Extinction rate of a population with double branching, erosion and death by crowding

Each site of an infinite chain is empty (0) or holds a particle (1). Strings of adjacent sites change as follows:
1 → 0 at rate 1
010 → 111 at rate 0.75
10 → 00 and 01 → 00 at rate 1 each
111 → 101 at rate 1
Bound the gap α above the empty state: the supremum of the rates at which the mean particle number decays exponentially from every finite start.

Bounds are rounded outwards (lower ones down, upper ones up). Percentages come from the printed bounds.

Let [w] count the occurrences of a pattern w, with * for any site, and let a prime denote the expected rate of change. Empty sites can be eliminated, as in [10] = [1] − [11]. Then
[1]′ = −1.5[1] − [11] + 0.5[111]
[11]′ = 1.5[1] − 7[11] + 1.5[1*1] − 0.75[1*11] − 0.75[11*1] + 1.5[1111]
[111]′ = 0.75[1] − 1.5[11] + 1.5[1*1] − 6.75[111] − 1.5[11*11] + 1.5[11111]

Lower bounds. These equations need not close. It is enough to find a combination F, at least a multiple of the particle number, with F′ ≤ −γF in every finite configuration; then α ≥ γ.
- F = [1] has F′ = −1.5[1] − [11] + 0.5[111]. On the configurations 1, 11, 101, 111, 1001, 1011, 1101, 1111, −F′/F is 1.50, 2.00, 1.50, 2.00, 1.50, 1.83, 1.83, 2.00. In general −F′ − 1.5F = 0.5[11] + 0.5[011] ≥ 0, so α ≥ 1.5.
- F = 15[1] − 2[11] = 13[1] + 2[01] has F′ = −25.5[1] − [11] − 3[1*1] + 7.5[111] + 1.5[1*11] + 1.5[11*1] − 3[1111]. On the configurations 1, 11, 101, 111, 1001, 1011, 1101, 1111, −F′/F is 1.70, 1.86, 1.80, 1.80, 1.70, 1.84, 1.84, 1.78. In general −F′ − 1.69F = 0.03[1] + 0.12[01] + 3[011] + 1.5[101] + 1.5[0011] + 1.5[0101] ≥ 0, so α ≥ 1.69.
- F = 20[1] − 4[11] + [111] = 17[1] + 2[01] + [010] has F′ = −35.25[1] + 6.5[11] − 4.5[1*1] + 3.25[111] + 3[1*11] + 3[11*1] − 6[1111] − 1.5[11*11] + 1.5[11111]. On the configurations 1, 11, 101, 111, 1001, 1011, 1101, 1111, −F′/F is 1.76, 1.78, 1.88, 1.77, 1.76, 1.80, 1.80, 1.77. In general −F′ − 1.76F = 0.05[1] + 0.03[11] + 0.51[101] + 0.51[0011] + 1.5[0101] + 0.99[1010] + 1.5[01010] ≥ 0, so α ≥ 1.76.

Upper bounds. Ending the process once its particles span more than 3 sites only speeds the decay. The shapes 1, 11, 101, 111 then have the generator G = [[−3.75,0,0,0.75], [4,−4,0,0], [6,0,−7.5,0], [0,4,2,−6]]. The vector f = (14, 27, 15, 34) has −Gf = (27, 52, 28.5, 66) ≤ 1.95f, so α ≤ 1.95. Widths 2, 4, 6, 9, 12 with f optimized give 3.75, 1.802, 1.7779, 1.77671, 1.77670 (the last in 4 s).

An F with F′ ≥ −γF likewise gives α ≤ γ. Linear programs over the patterns up to each length, verified in integers, give:
length | α ≥ | α ≤ | seconds
1 | 1.50 | 2.00 | 0.2
2 | 1.697 | 1.869 | 0.2
3 | 1.7693 | 1.798 | 0.2
4 | 1.77602 | 1.7814 | 0.2
5 | 1.77667 | 1.77759 | 0.3
6 | 1.77668 | 1.77688 | 0.7
8 | 1.77669 | 1.77671 | 22

So 1.77669 ≤ α ≤ 1.77670, a width of under 0.001% of the upper bound. Counts of single sites reach 84% of the upper bound.